The quantum defect of the 1s ns series around a charge 3 with an inner particle of mass 2 and charge −1

In atomic units and in the continuum, with a fixed centre, H = p₁²/4 + p₂²/2 − 3/r₁ − 3/r₂ + 1/r₁₂. Write its levels with L = 0 and even parity as −9 + εₙ, for n = 1, 2, …, and bound εₙ.

Final and intermediate bounds are rounded outwards (lower ones down, upper ones up), with their coefficients rounded in the safe direction. Gaps come from the printed bounds.

1. Projection. Let P put particle 1 in e^(−6r), at −9. States orthogonal to P lie above −9/4 − 9/2 = −27/4 even without repulsion. As ⟨r₁²⟩ = 1/12 ≤ 0.289², Pr₁₂P ≤ √(r² + 0.289²)P, with r = r₂. By Cauchy–Schwarz 1/r₁₂ ≥ P(Pr₁₂P)⁻¹P, so the εₙ lie above the s levels of V = −3/r + 1/√(r² + 0.289²).

2. Tangents. With y = r/0.289, the repulsion is 0.289f(y)/r², where f = y²/√(1 + y²). Its slope y(y² + 2)/(1 + y²)^(3/2) rises until y = √2 and then stays above 1, so f lies above its tangents of slope at most 1, whose coefficients are rounded down here. Each gives a Coulomb potential with a 1/r² term, which is solved by lowering ℓ and n by some δ. The rows include the best of six tangents tried.
At y = 7/24, the line 0.538y − 0.0753 gives V ≥ −2.462/r − 0.0218/r², δ = 0.5 − √(0.5² − 0.0436) ≤ 0.0457 and ε₁ ≥ −2.462²/(2·0.9543²) ≥ −3.33.
At y = 5/12, the line 0.712y − 0.137 gives V ≥ −2.288/r − 0.0396/r², δ = 0.5 − √(0.5² − 0.0792) ≤ 0.0868 and ε₁ ≥ −2.288²/(2·0.9132²) ≥ −3.14.
At y = 8/15, the line 0.836y − 0.196 gives V ≥ −2.164/r − 0.0567/r², δ = 0.5 − √(0.5² − 0.1134) ≤ 0.131 and ε₁ ≥ −2.164²/(2·0.869²) ≥ −3.11.
At y = 3/4, the line 0.984y − 0.288 gives V ≥ −2.016/r − 0.0833/r², δ = 0.5 − √(0.5² − 0.1666) ≤ 0.212 and ε₁ ≥ −2.016²/(2·0.788²) ≥ −3.28.
At y² = (√5 − 1)/2, the line y − 0.301 gives V ≥ −2/r − 0.0870/r², δ = 0.5 − √(0.5² − 0.174) ≤ 0.225 and ε₁ ≥ −2²/(2·0.775²) = −3200/961 ≥ −3.33.

3. Trial states. The cloud of e^(−6r) has the potential 1/r − (6 + 1/r)e^(−12r) < 1/r. So outer orbitals of charge 2 give εₙ ≤ −2/n², by min–max. For e^(−2r) the exponential term takes off a further (1/4)³·(6 + 8) ≥ 0.21, so ε₁ ≤ −2 − 0.21 = −2.21.

Result: −3.11 ≤ ε₁ ≤ −2.21. Relative to the fully screened binding energy, 2, the gaps are 56.0% (slope 0.538), 46.5% (slope 0.712), 45.0% (slope 0.836), 53.5% (slope 0.984) and 56.0% (slope 1). Higher up, with the best of these lines each time:
−0.64 ≤ −2²/(2·1.775²) ≤ ε₂ ≤ −1/2 = −0.5
−0.260 ≤ −2²/(2·2.775²) ≤ ε₃ ≤ −2/9 ≤ −0.222
−0.0878 ≤ −2²/(2·4.775²) ≤ ε₅ ≤ −2/25 = −0.08
−0.00512 ≤ −2²/(2·19.775²) ≤ ε₂₀ ≤ −1/200 = −0.005
Every member's quantum defect lies between 0 and 0.225.